The mixture A₁₀B in a three-dimensional trap, with Gaussian forces

Ten bosons A of mass 1 and one particle B of mass 1 move in ℝ³, each with p²/2m + ½mx² (ħ = ω = 1). A pair at distance r has V = 0.2 exp(−r²) for AA and V = −0.2 exp(−r²) for AB. E is the ground-state energy.

Bounds, including those on the pairs' levels, are rounded outwards (lower ones down, upper ones up). The gap and percentages come from the printed numbers.

The total mass is 10 + 1 = 11. Post's identity makes H − 3/2 a sum of pair terms ½wp² + ½kr² + V, with k = mm′/11 and w = (m + m′)²/(11mm′). Bazley's projection certifies their levels.
pair | number | k | w | √(wk) | first order | level ≥
AA | 45 | 1/11 | 4/11 | 0.1818 | 0.2727 + 0.0385 | 0.3075
AB | 10 | 1/11 | 4/11 | 0.1818 | 0.2727 − 0.0385 | 0.2301
So E ≥ 1.5 + 45 × 0.3075 + 10 × 0.2301 = 17.6385.

The internal kinetic energy of A₁₀ can be reshared, since any normalized mix of pᵢ − P/N, pⱼ − P′/N′ and two species' relative momentum is conjugate to r, with P and P′ their total momenta. A share s from N bosons of total mass M gives like pairs w = 4s/M, and n unlike pairs √w = Σ√(s(N − 1)²/Mn) + √((M + M′)²/11MM′n). A gives 0.86 (was 10/11) to AA and 0.14 (was 1/11) to AB (0.21 s to optimize).
pair | w, rounded down | √(wk) | first order | level ≥
AA | 0.86 × 2/5 ≥ 0.34400 | 0.17684 | 0.2653 + 0.0396 | 0.3009
AB | [√(0.14 × 81/100) + √(11/100)]² ≥ 0.44677 | 0.2015 | 0.3023 − 0.0347 | 0.2643
Now E ≥ 1.5 + 45 × 0.3009 + 10 × 0.2643 = 17.6835.

From above take exp(−½Σar²), with a = 0.08 for AA and 0.1 for AB. A pair has ⟨r²⟩ = (3/2)R and ⟨exp(−r²)⟩ = (1 + R)^(−3/2), where R is its resistance in a network of conductances a. Modes within A have stiffness 10 × 0.08 + 1 × 0.1 = 0.9. Energies are rounded up.
pair | R | (3/4)a(1/m + 1/m′) | (3/4)kR | ⟨V⟩ | all such pairs
AA | 2/0.9 ≈ 2.2222 | 0.12000 | 0.15152 | 0.03458 | 13.77450
AB | (9/10)/0.9 + 1/1.000 ≈ 2.000 | 0.15000 | 0.13637 | −0.03849 | 2.47880
With the centre of mass, E ≤ 17.7533.

So 17.6835 ≤ E ≤ 17.7533. The gap 0.0698 is 3.6% of the trial state's Σ|⟨V⟩| = 1.94, and resharing closed 39% of Post's. Gaussians of the unrounded widths overshoot the reshared levels by totals of 0.0585 for AA and 0.0112 for AB, leaving 0.0001 for the trial state's extra kinetic energy and rounding. Repulsion wins, as E is above the free 16.5.

Changing only AB gives:
V for AB | A's share to AB | Post | reshared | upper
0.2 exp(−r²) | 0.09 | 18.412 | 18.411 | 18.481
−0.1 exp(−r²) | 0.13 | 17.861 | 17.881 | 17.945
−0.4 exp(−r²) | 0.18 | 17.124 | 17.252 | 17.349